The vertical singlet–triplet gap of OB₂, by partitioning

OB₂ is linear, in the order B–O–B along z. It has B–O = 1.32 Å. Ĥ is the Coulomb Hamiltonian of 8 electrons (10 more are frozen) in 10 orbitals: 1πu⁴ 4σg² 3σu² of Hartree–Fock (RHF) in cc-pVDZ, and the 6 virtual combinations closest to the STO-3G space. Its rounded integrals define a finite-basis problem, not the continuum one. Energies are in mEh, with totals counted from E(RHF) = −124.177 Eh. The Fock levels are 1πu −663 (83% on O), 4σg −415 (98% on B), 3σu −385 (96% on B), 1πg 145 (100% on B), 2πu 275 (83% on B), 5σg 527 (74% on B) and 4σu 856 (70% on B). Percentages are uncertified weights of orbitals on sets of like atoms and, below, of vectors in excitations i → a of the RHF determinant (only the largest are listed). The active orbitals are then relaxed to minimize the mean energy of the two states below (CASSCF), and keep their names.

Bound G = E(triplet) − E(singlet) between the lowest states of each spin in these orbitals (labels in D₂h), from growing sets of perturbatively selected configurations. Bounds are rounded outwards. Widths are taken from the printed bounds; other table entries, intermediate steps and diagnostics use unrounded values.

As an exception, the bounds on G come from the printed bounds on the two energies. The Ritz bound U is rounded up.

Each set starts from the heaviest configuration in its spin's lowest state, as found by an untimed diagonalization. The kept configurations give a Ritz bound U, with residual r. Replacing Ĥ's block among the others by anything smaller gives a lower bound, as a small Schur complement. Two choices are a flat floor q, and a scaled diagonal U + κ(D − U), with D each configuration's mean energy. The best q and κ are found from that whole block, and proved by Cholesky factorizations. For small r, the scaled bound is usually about U − e₂/κ, where e₂ = Σr²/(D − U) is the second-order correction.

The singlet (1844 ¹Ag states) starts from RHF's occupations. Its largest second-order terms are 29.1 (1πu² → 2πu²), 15.3 (4σg 3σu → 1πg 2πu) and 7.21 (3σu² → 1πg²). With a residual norm of 309.00 and q = 142, the flat bound is 72.80 − √(69.20² + 309.00²) ≈ −243.9.
kept | ms | U | ‖r‖ | q | flat bound | e₂ | κ | scaled bound | state that limits κ
1 | 4400 | 3.7 | 309 | 142 | −243.9 | 90.0 | 0.23 | −202.1 | 32% 3σu² → 1πg²
7 | 4400 | −32.6 | 239 | 271 | −180.7 | 53.5 | 0.42 | −154.4 | 33% 3σu² → 1πg²
30 | 4400 | −74.5 | 147 | 564 | −111.7 | 13.9 | 0.55 | −101.6 | 21% 1πu 3σu² → 1πg² 2πu
110 | 3900 | −85.3 | 89.9 | 599 | −101.0 | 3.97 | 0.58 | −93.4 | 20% 1πu 3σu² → 1πg² 2πu
334 | 3400 | −88.5 | 40.3 | 857 | −90.6 | 0.699 | 0.63 | −89.8 | 16% 1πu² 3σu² → 1πg⁴
830 | 6200 | −89.247 | 11.2 | 1068 | −89.371 | 0.0415 | 0.67 | −89.314 | 31% 1πu² → 1πg²
With 334 kept, the scaled bound is 0.51 under the uncertified −89.288, and the flat one 1.3. Plain U − e₂ is no bound: with 1 kept it gives −86.3, above that −89.288.

The triplet (2610 ³B₂u states) starts from 3σu → 1πg. Its largest second-order terms are 119 (4σg → 2πu), 30.5 (1πu² 3σu → 1πg 2πu²) and 19.3 (1πu 3σu → 1πg 2πu). With a residual norm of 340.76 and q = 200, the flat bound is 182.72 − √(17.28² + 340.76²) ≈ −158.5.
kept | ms | U | ‖r‖ | q | flat bound | e₂ | κ | scaled bound | state that limits κ
1 | 13000 | 165.5 | 341 | 200 | −158.5 | 232 | 0.13 | −127.0 | 77% 4σg → 2πu
8 | 14000 | 81.4 | 273 | 420 | −80.9 | 65.8 | 0.46 | −38.7 | 48% 1πu 4σg → 1πg²
37 | 13000 | 40.3 | 176 | 481 | −30.7 | 23.4 | 0.53 | −4.3 | 25% 1πu 4σg → 1πg²
159 | 11000 | 21.0 | 95.2 | 492 | −3.4 | 5.07 | 0.58 | 11.5 | 42% 1πu 4σg → 1πg²
437 | 9700 | 16.5 | 38.9 | 670 | 13.7 | 0.695 | 0.64 | 15.2 | 20% 1πu² 4σg 3σu → 1πg³ 5σg
1175 | 13000 | 15.727 | 8.65 | 886 | 15.626 | 0.0261 | 0.67 | 15.684 | 25% 1πu² → 1πg 4σu
With 437 kept, the scaled bound is 0.50 under the uncertified 15.701, and the flat one 2.0. Plain U − e₂ is no bound: with 37 kept it gives 16.9, above that 15.701. Ignoring the signs outside the kept 437, as Gershgorin's discs do, would cut κ from 0.64 to −0.26.

Factorizations show that no other symmetry of either spin in this space falls below its bound. Row by row, with the better lower bound, G lies in [−130.7, 367.6], [−6.1, 235.8], [70.2, 141.9], [96.8, 114.4], [103.7, 106.3] and [104.931, 105.041]. The last is [2.8553, 2.8584] eV, with a width of 0.10% of the uncertified |G| = 105.0 mEh. In this space the singlet is lower, as row 3 is the first to show.

Varying B–O, with new orbitals and about 45% kept:
B–O | singlet | energy | triplet | energy | G
1.32 Å | ¹Ag, 89% RHF's occupations | [−89.314, −89.247] | ³B₂u, 74% 3σu → 1πg | [15.684, 15.727] | [104.931, 105.041]
1.50 Å | ¹Ag, 88% RHF's occupations | [−53.54, −53.41] | ³B₂u, 71% 3σu → 1πg | [53.945, 54.026] | [107.355, 107.566]
1.80 Å | ¹Ag, 84% RHF's occupations | [62.48, 62.82] | ³B₂u, 75% 3σu → 1πg | [188.03, 188.29] | [125.21, 125.81]
2.10 Å | ¹Ag, 76% RHF's occupations | [167.27, 168.07] | ³B₁u, 77% 1πu → 1πg | [240.7, 254.7] | [72.63, 87.43]

So G is higher at 1.80 Å than at any other value shown.